Free energy of the spin-½ transverse-field Ising ferromagnet on the Lieb lattice at T = 3

The infinite Lieb lattice has sites A, B and C in each cell (x,y). The bonds are A–B, A–B(−1,0), A–C, A–C(0,−1) and their translates, where a bare letter means cell 0. Each site has Pauli matrices X, Y, Z, and H is the sum of −XᵢXⱼ over bonds and −(1/2) Zᵢ over sites. Bound f = −T ln tr e^(−H/T) per site.

Bounds are rounded outwards (lower ones down, upper ones up). Gaps and their scale Δ come from the printed numbers, and Δ is rounded up.

Cover the lattice with copies of a tile of N sites. The product of their Gibbs states gives Nf ≤ −T ln tr e^(−H_tile/T) + ⟨cut bonds⟩ (Gibbs–Bogoliubov). For a lower bound, put bonds related by H's symmetries in one class, and divide each coupling in the tile by the share of its class that the tiles keep. H is then the mean of that tiling's symmetric images, and as f is concave in H, Nf is at least the scaled tile's free energy.

The tile 1 = A, 2 = B, 3 = C has these levels.
even number of ↓: on ↑↑↑, ↑↓↓, ↓↑↓, ↓↓↑, [−3/2, 0, −1, −1; 0, 1/2, −1, −1; −1, −1, 1/2, 0; −1, −1, 0, 1/2] gives −2.403, −0.306, 1/2, 2.209
odd number of ↓: on ↑↑↓, ↑↓↑, ↓↑↑, ↓↓↓, [−1/2, 0, −1, −1; 0, −1/2, −1, −1; −1, −1, −1/2, 0; −1, −1, 0, 3/2] gives −2.209, −1/2, 0.306, 2.403
With them unrounded, the trace is e^(0.80) + e^(0.74) + e^(1/6) + e^(0.10) + e^(−0.10) + … ≈ 9.2823, and the cut bonds average zero, so f ≤ −2.2281. Scaling 1–2, 1–3 by 2 makes the trace e^(1.40) + e^(1.38) + e^(1/6) + e^(0.15) + e^(−0.15) + … ≈ 12.544, so f ≥ −2.5293.

These are the bounds from the most compact tiles found, with times that leave out that search.
N | bonds kept | f ≥ | f ≤ | time
3 | 2 of 4 | −2.5293 | −2.2281 | 0.01 s
6 | 5 of 8 | −2.4553 | −2.2549 | 0.02 s
9 | 8 of 12 | −2.4360 | −2.2638 | 0.1 s

Now order the sites by y, then x, then letter. Give each a shield, a few earlier sites, and let h be its bonds to earlier sites plus its field. By strong subadditivity, f is at least the mean over sites of ⟨h⟩ − T[S(site and shield) − S(shield)]. Each term alone is at least −T ln λmax(R), where R is e^(−h/T) traced over the site.
A has the earlier neighbours B(−1,0), C(0,−1), and R has eigenvalues 2.028 (×2), 2.491 (×2). Its shield then grows by C(1,−1), C(−1,0).
B has the earlier neighbour A, and R = 2.141. Its shield then grows by C(1,−1), C(2,−1), C(3,−1).
C has the earlier neighbour A, and R = 2.141. Its shield then grows by C(−1,0), C(−2,0), B.
So −ln(2.491 × 2.141 × 2.141) gives f ≥ −2.44. The Markov entropy decomposition instead minimizes that mean over density matrices that agree wherever their images under H's symmetries overlap, with shields grown to k sites. Its gap to the best tiling's f ≤ −2.2638 is given relative to Δ = 0.259, the most that the best lower bound lets f lie below −T ln 2.
k | unknown averages | f ≥ | gap/Δ | time
1 | 13 | −2.4023 | 53% | 0.1 s
2 | 33 | −2.3633 | 38% | 0.1 s
3 | 145 | −2.3382 | 29% | 0.3 s
4 | 623 | −2.3377 | 29% | 1 s

These are some uncertified averages in the density matrices that attain those bounds, with a dash where none of them holds the sites.
average | k = 1 | k = 2 | k = 4
⟨XX⟩ on A, B | 0.410 | 0.374 | 0.325
⟨Z⟩ on A | 0.139 | 0.130 | 0.140
⟨Z⟩ on B | 0.145 | 0.151 | 0.154
⟨XX⟩ on B(−1,0), C(0,−1) | 0.979 | 0.371 | 0.117
⟨XX⟩ on A, C(1,−1) | – | 0.977 | 0.110
⟨XX⟩ on C, C(−1,0) | – | 0.369 | 0.048

With translations as the only lattice symmetry, k = 3 gives −2.3409. For comparison, the high-temperature series −T ln 2 − (19/24)T⁻¹ + (131/576)T⁻³ is no bound. It is set beside the bounds on f here.
T | k = 3 ≥ | tiles ≤ | series
12 | −8.384 | −8.365 | −8.384
6 | −4.291 | −4.253 | −4.290
3 | −2.339 | −2.263 | −2.335
3/2 | −1.542 | −1.381 | −1.500
3/4 | −1.390 | −1.075 | −1.036